Handy–Bessis bounds for the potential −2x⁴ on 0 < x < 2

A particle is held in 0 < x < 2 by hard walls, where ψ = 0. It has H = ½p² + V, with V = −2x⁴ and ħ = m = 1. Bound the lowest level, E₀.

Bounds, including derived ones, are rounded outwards (lower ones down, upper ones up). Widths and widening factors come from the printed numbers.

The lowest state has no node, so μₜ = ∫xᵗψ dx are the moments of a positive measure. For a test function h, (H − E)h = R with
  R = −0.5h″ + (−2x⁴ − E)h.
At E = E₀, ∫Rψ dx = −σ₋h(0) − σ₊h(2), where σ₋ = 0.5|ψ′| at x = 0 and σ₊ = 0.5|ψ′| at x = 2. Taking h = xᵗ gives
  −2μₜ₊₄ − Eμₜ − 0.5t(t − 1)μₜ₋₂ + σ₋δₜ₀ + σ₊·2ᵗ = 0
With μ₀ = 1, in terms of E, μ₁, μ₂, μ₃, μ₄ and μ₅,
  σ₊ = 0.5Eμ₁ + μ₅
  σ₋ = E − 0.5Eμ₁ + 2μ₄ − μ₅
  μ₆ = −0.5 + Eμ₁ − 0.5Eμ₂ + 2μ₅
  μ₇ = −1.5μ₁ + 2Eμ₁ − 0.5Eμ₃ + 4μ₅

Their Hankel matrix must be positive, also when weighted by 2x − x². For instance,
  μ₄μ₆ − μ₅² = −0.5μ₄ + Eμ₁μ₄ − 0.5Eμ₂μ₄ + 2μ₄μ₅ − μ₅² ≥ 0
  μ₅μ₇ − μ₆² = −0.25 + Eμ₁ − 0.5Eμ₂ + 2μ₅ − E²μ₁² + E²μ₁μ₂ − 1.5μ₁μ₅ − 2Eμ₁μ₅ − 0.25E²μ₂² + 2Eμ₂μ₅ − 0.5Eμ₃μ₅ ≥ 0
Where that fails, some h has R > 0 and is not negative at a wall, which the integral above forbids at E₀. At E = −11,
  h = −x⁴ + 12x² − 21.7x + 11.41
  h″ = −12x² + 24
  R = 2x⁸ − 24x⁶ + 43.4x⁵ − 33.82x⁴ + 138x² − 238.7x + 113.51
R is positive for 0 < x < 2, with minimum 0.051 at x ≈ 1.08. As h > 0 too, the local energy E + R/h exceeds E, and E₀ > −11 (Barta).
At E = −8.6,
  h = x⁸ − 7x⁷ + 18x⁶ − 18.2x⁵ − 2.8x⁴ + 22.2x³ − 18.1x² + 4.96x + 0.081
  h″ = 56x⁶ − 294x⁵ + 540x⁴ − 364x³ − 33.6x² + 133.2x − 36.2
  R = −2x¹² + 14x¹¹ − 36x¹⁰ + 36.4x⁹ + 14.2x⁸ − 104.6x⁷ + 163x⁶ − 19.44x⁵ − 294.242x⁴ + 372.92x³ − 138.86x² − 23.944x + 18.7966
R is positive for 0 < x < 2, with minimum 0.0072 at x ≈ 1.79. Also h > 0, so E₀ > −8.6.
At E = −7.95,
  h = −x⁸ + 8x⁷ − 26.3x⁶ + 46.35x⁵ − 47.63x⁴ + 28.7x³ − 9.58x² + 1.383x + 0.0346
  h″ = −56x⁶ + 336x⁵ − 789x⁴ + 927x³ − 571.56x² + 172.2x − 19.16
  R = 2x¹² − 16x¹¹ + 52.6x¹⁰ − 92.7x⁹ + 87.31x⁸ + 6.2x⁷ − 161.925x⁶ + 197.7165x⁵ + 15.7723x⁴ − 235.335x³ + 209.619x² − 75.10515x + 9.85507
R is positive for 0 < x < 2, with minimum 0.0024 at x ≈ 1.58. Here h(0) = 0.0346 and h(2) = 0.0006, and h changes sign at x ≈ 0.791 and just inside the wall. Kept only where h < 0, so that hR < 0, the test function is a trial state of energy below E, so E₀ < −7.95.
The table has the best bounds found as more moments are used, each with an exactly checked h. Diagonalization guides the search for E. The interval's width is relative to the first excitation energy, E₁ − E₀ ≈ 8.91.

moments up to | matrix size | E₀ | width | seconds
x⁴ | 3 | ≥ −32.2 | — | 0.03
x⁶ | 4 | ≥ −20.9 | — | 0.04
x⁸ | 5 | [−10.2, 0.6] | 1.2 | 0.05
x¹⁰ | 6 | [−9.8, −5.0] | 0.54 | 0.05
x¹² | 7 | [−8.46, −8.02] | 0.049 | 0.05
x¹⁴ | 8 | [−8.33, −8.09] | 0.027 | 0.06
x¹⁶ | 9 | [−8.208, −8.184] | 0.0027 | 0.07
x²⁰ | 11 | [−8.19765, −8.19696] | 7.7×10⁻⁵ | 0.1
x²⁴ | 13 | [−8.197309, −8.1972987] | 1.2×10⁻⁶ | 0.2
x²⁸ | 15 | [−8.19730362, −8.19730353] | 1.0×10⁻⁸ | 0.2

With moments up to x¹²: leaving out the matrix weighted by 2x − x² widens the interval to [−9.5, −8.02], by a factor of 3.4.

Let E* be the lowest level for V = −x⁴. With test functions h,
  R = −0.5h″ + (−x⁴ − E)h
  −μₜ₊₄ − Eμₜ − 0.5t(t − 1)μₜ₋₂ + σ₋δₜ₀ + σ₊·2ᵗ = 0
  σ₊ = 0.5Eμ₁ + 0.5μ₅
  σ₋ = E − 0.5Eμ₁ + μ₄ − 0.5μ₅
  μ₆ = −1 + 2Eμ₁ − Eμ₂ + 2μ₅
At E = −3.3,
  h = −x⁴ + 3x³ − 2x² − 0.6x + 1.205
  h″ = −12x² + 18x − 4
  R = x⁸ − 3x⁷ + 2x⁶ + 0.6x⁵ − 4.505x⁴ + 9.9x³ − 0.6x² − 10.98x + 5.9765
R is positive for 0 < x < 2, with minimum 0.030 at x ≈ 1.68. Also h > 0, so E* > −3.3.
At E = −1,
  h = −x⁶ + 6x⁵ − 13x⁴ + 13.1x³ − 6.8x² + 1.16x + 0.09
  h″ = −30x⁴ + 120x³ − 156x² + 78.6x − 13.6
  R = x¹⁰ − 6x⁹ + 13x⁸ − 13.1x⁷ + 5.8x⁶ + 4.84x⁵ + 1.91x⁴ − 46.9x³ + 71.2x² − 38.14x + 6.89
R is positive for 0 < x < 2, with minimum 0.020 at x ≈ 1.31. Here h(0) = 0.09 and h(2) = 0.01, and h changes sign at x ≈ 0.447 and just inside the wall, so E* < −1.
Moments up to x²⁸ put E* in [−2.08499538, −2.08499537], and E* − E₀ in [6.11230815, 6.11230825].